Energy bounds for the spin-1 XX–Heisenberg chain with bonds from the substitution A → AB, B → AAA

An infinite chain has spins Sₙ of length 1 (ħ = 1). A bond of type A adds 0.25 (SˣₙSˣₙ₊₁ + SʸₙSʸₙ₊₁) to H, and one of type B adds Sₙ·Sₙ₊₁. The letters are those of the infinite word that A → AB, B → AAA generates. Bound the ground-state energy per site, e.

Bounds are rounded outwards (lower ones down, upper ones up). Gaps come from the printed bounds.

The word begins ABAAAABABABABAAAABAAAABA. The letter counts transform by [[1, 3], [1, 0]], with leading eigenvalue (1 + √13)/2, so A and B have frequencies (5 − √13)/2 and (−3 + √13)/2. Counting longer words in the substituted ones gives theirs likewise. Share each term equally among the windows of three spins that hold it. H is the sum of the windows' operators, so e is at least the mean of their lowest levels.

bonds | frequency | operator | lowest level
AA | 4 − √13 | 0.125 (Sˣ₁Sˣ₂ + Sʸ₁Sʸ₂) + 0.125 (Sˣ₂Sˣ₃ + Sʸ₂Sʸ₃) | −√6/8 ≈ −0.3062
AB | (−3 + √13)/2 | 0.125 (Sˣ₁Sˣ₂ + Sʸ₁Sʸ₂) + 0.5 S₂·S₃ | −1.0388
BA | (−3 + √13)/2 | 0.5 S₁·S₂ + 0.125 (Sˣ₂Sˣ₃ + Sʸ₂Sʸ₃) | −1.0388

So e ≥ −0.7499.

On four spins equal shares give −0.7430. Shares may depend on the word, if they still add up along the chain. These optimized and rounded ones do better:

bonds | frequency | operator | lowest level
AAA | (8 − 2√13)/3 | 0.05 (Sˣ₁Sˣ₂ + Sʸ₁Sʸ₂) + 0.15 (Sˣ₂Sˣ₃ + Sʸ₂Sʸ₃) + 0.05 (Sˣ₃Sˣ₄ + Sʸ₃Sʸ₄) | −0.2955
AAB | (4 − √13)/3 | 0.05 (Sˣ₁Sˣ₂ + Sʸ₁Sʸ₂) + 0.2 (Sˣ₂Sˣ₃ + Sʸ₂Sʸ₃) + 0.5 S₃·S₄ | −1.1422
ABA | (−3 + √13)/2 | 0 | 0
BAA | (4 − √13)/3 | 0.5 S₁·S₂ + 0.2 (Sˣ₂Sˣ₃ + Sʸ₂Sʸ₃) + 0.05 (Sˣ₃Sˣ₄ + Sʸ₃Sʸ₄) | −1.1422
BAB | (−17 + 5√13)/6 | 0.5 S₁·S₂ + 0.25 (Sˣ₂Sˣ₃ + Sʸ₂Sʸ₃) + 0.5 S₃·S₄ | −2.0538

So e ≥ −0.7299.

On five spins equal shares give −0.7316. These optimized and rounded ones do better:

bonds | frequency | operator | lowest level
AAAA | (4 − √13)/3 | 0.12 (Sˣ₂Sˣ₃ + Sʸ₂Sʸ₃) + 0.12 (Sˣ₃Sˣ₄ + Sʸ₃Sʸ₄) + 0.01 (Sˣ₄Sˣ₅ + Sʸ₄Sʸ₅) | −0.2986
AAAB | (4 − √13)/3 | 0.04 (Sˣ₂Sˣ₃ + Sʸ₂Sʸ₃) + 0.02 (Sˣ₃Sˣ₄ + Sʸ₃Sʸ₄) + 0.04 S₄·S₅ | −0.1430
AABA | (4 − √13)/3 | 0.08 (Sˣ₁Sˣ₂ + Sʸ₁Sʸ₂) + 0.16 (Sˣ₂Sˣ₃ + Sʸ₂Sʸ₃) + 0.46 S₃·S₄ + 0.05 (Sˣ₄Sˣ₅ + Sʸ₄Sʸ₅) | −1.0996
ABAA | (4 − √13)/3 | 0.06 (Sˣ₁Sˣ₂ + Sʸ₁Sʸ₂) + 0.46 S₂·S₃ + 0.18 (Sˣ₃Sˣ₄ + Sʸ₃Sʸ₄) + 0.09 (Sˣ₄Sˣ₅ + Sʸ₄Sʸ₅) | −1.1322
ABAB | (−17 + 5√13)/6 | 0.06 (Sˣ₁Sˣ₂ + Sʸ₁Sʸ₂) + 0.42 S₂·S₃ + 0.08 (Sˣ₃Sˣ₄ + Sʸ₃Sʸ₄) + 0.08 S₄·S₅ | −1.0249
BAAA | (4 − √13)/3 | 0.04 S₁·S₂ + 0.02 (Sˣ₂Sˣ₃ + Sʸ₂Sʸ₃) + 0.04 (Sˣ₃Sˣ₄ + Sʸ₃Sʸ₄) + 0.01 (Sˣ₄Sˣ₅ + Sʸ₄Sʸ₅) | −0.1498
BABA | (−17 + 5√13)/6 | 0.08 S₁·S₂ + 0.06 (Sˣ₂Sˣ₃ + Sʸ₂Sʸ₃) + 0.42 S₃·S₄ + 0.05 (Sˣ₄Sˣ₅ + Sʸ₄Sʸ₅) | −1.0152

So e ≥ −0.7207.

From above, cut the chain into blocks in symmetrized ground states, so that cut bonds average to zero. For example, open blocks have ground energies −0.354 for A, −2.000 for B, −0.894 for AAA, −2.408 for AAB, −2.216 for ABA and −4.028 for BAB. Optimized cuts give e ≤ −0.651 for blocks of up to 2 spins, −0.689 for 4, −0.696 for 6, −0.700 for 8 and −0.702 for 10. With up to six, the main blocks are BAAA (66% of the spins) and BABAB (34%). After 8 substitutions A and B become blocks of 725 and 942 spins that tile the chain with the frequencies of A and B. On them, matrix-product states of bond dimension 16 have energies of at most −509.65 and −674.47, so the mean energy over the mean length gives e ≤ −0.7076.

In the optimized lower bounds below, each window may pass to the next any operator on their common spins, which can beat the shares printed above. A gap is the distance to −0.7076, as a fraction of |e| ≈ 0.7076.

spins | words | equal shares | gap | optimized | gap | time
3 | 3 | −0.7499 | 6.0% | −0.742 | 4.9% | 0.2 s
4 | 5 | −0.7430 | 5.0% | −0.726 | 2.6% | 1 s
5 | 7 | −0.7316 | 3.4% | −0.7169 | 1.3% | 12 s

Hence −0.7169 ≤ e ≤ −0.7076. The lower bound comes from the optimized windows of five spins in this table, by a separate certificate that is not printed.